The Neumann gap of a decomino

· · A · ·
B C D E ·
F G · H I
J · · · ·

With ∂ψ/∂n = 0 on the boundary of these 10 unit squares, the continuum −∇² has λ₁ = 0. Bound λ₂. Refine the bounds with high-order elements.

Bounds are rounded outwards (lower ones down, upper ones up). Widths come from the printed bounds.

Let m be the mean of ψ on a square. Over adjacent pairs, Σ(m − m′)² ≤ ∫|∇ψ|², and the variance within the squares is at most ∫|∇ψ|²/π². Adding the variances between and within them gives 1/λ₂ ≤ 1/a + 1/π², where a is the gap of the squares' graph Laplacian.

Dropping FG leaves a tree. Join every pair of squares by its path. By Cauchy–Schwarz, 10/a is at most the largest total length of the paths through one link.

link | smaller side | sizes | each side's summed distances to it | total length
CD | BCFGJ | 5, 5 | 7, 7 | 5×5 + 5×7 + 5×7 = 95
BC | BFJ | 3, 7 | 3, 13 | 3×7 + 7×3 + 3×13 = 81
DE | EHI | 3, 7 | 3, 13 | 3×7 + 7×3 + 3×13 = 81
BF | FJ | 2, 8 | 1, 20 | 2×8 + 8×1 + 2×20 = 64
EH | HI | 2, 8 | 1, 20 | 2×8 + 8×1 + 2×20 = 64
FJ | J | 1, 9 | 0, 28 | 9 + 28 = 37
HI | I | 1, 9 | 0, 28 | 9 + 28 = 37
AD | A | 1, 9 | 0, 18 | 9 + 18 = 27
CG | G | 1, 9 | 0, 18 | 9 + 18 = 27

So a ≥ 2/19 and λ₂ ≥ 0.104. The full Laplacian has the diagonal (1, 2, 3, 3, 2, 3, 2, 2, 1, 1). With 0.166 taken off it, the pivots are 0.834, 1.83, 2.29, 1.20, 0.999, 2.07, 0.162, −0.726, 2.21, 0.0015. Only H's is negative, so a > 0.166 and λ₂ ≥ 0.163. From above, try a bilinear ψ with these corner values:

  ·   ·   6   5   ·   ·
−13 −10   1   8  15   ·
−15 −12  −5  13  19  23
−17 −15 −12  20  21  23
−18 −19   ·   ·   ·   ·

Summed from A to J, ∫|∇ψ|² = (124 + 78 + 598 + 1060 + 376 + 76 + 316 + 220 + 64 + 48)/6 = 1480/3, ∫ψ² = (946 + 5664 + 1816 + 1150 + 6994 + 7870 + 4510 + 12094 + 16672 + 10734)/36 = 34225/18 and ∫ψ = 3/4. Without its mean, ψ gives λ₂ ≤ 0.260. On triangles of diameter h, Crouzeix–Raviart elements with Liu's correction, and conforming linear ones, give these lower and upper bounds:

h | edges | lower | upper | width/upper | time
1 | 70 | 0.189 | 0.267 | 29% | 7 ms
1/2 | 260 | 0.208 | 0.240 | 13% | 10 ms
1/4 | 1000 | 0.216 | 0.229 | 5.7% | 20 ms
1/8 | 3920 | 0.2204 | 0.2252 | 2.1% | 0.1 s (also bounding λ₃ to λ₆)

The finest mesh also proves λ₃ ≥ ρ = 0.736. For a normalized trial state u of energy Λ < ρ and a field σ with div σ = −Λu and σ·n = 0 on the walls, let η² = ∫|σ − ∇u|². Lehmann–Goerisch gives 1/λ₂ ≤ 1/Λ + ρη²/(Λ²(ρ − Λ)).

degree | triangles | η² | lower | upper Λ | width/upper | time
2 | 40 | 0.0096 | 0.216 | 0.230 | 6.1% | 8 ms
3 | 184, graded | 0.00012 | 0.22265 | 0.22283 | 0.081% | 20 ms
4 | 328, graded | 3.3×10⁻⁶ | 0.2227380 | 0.2227428 | 0.0022% | 60 ms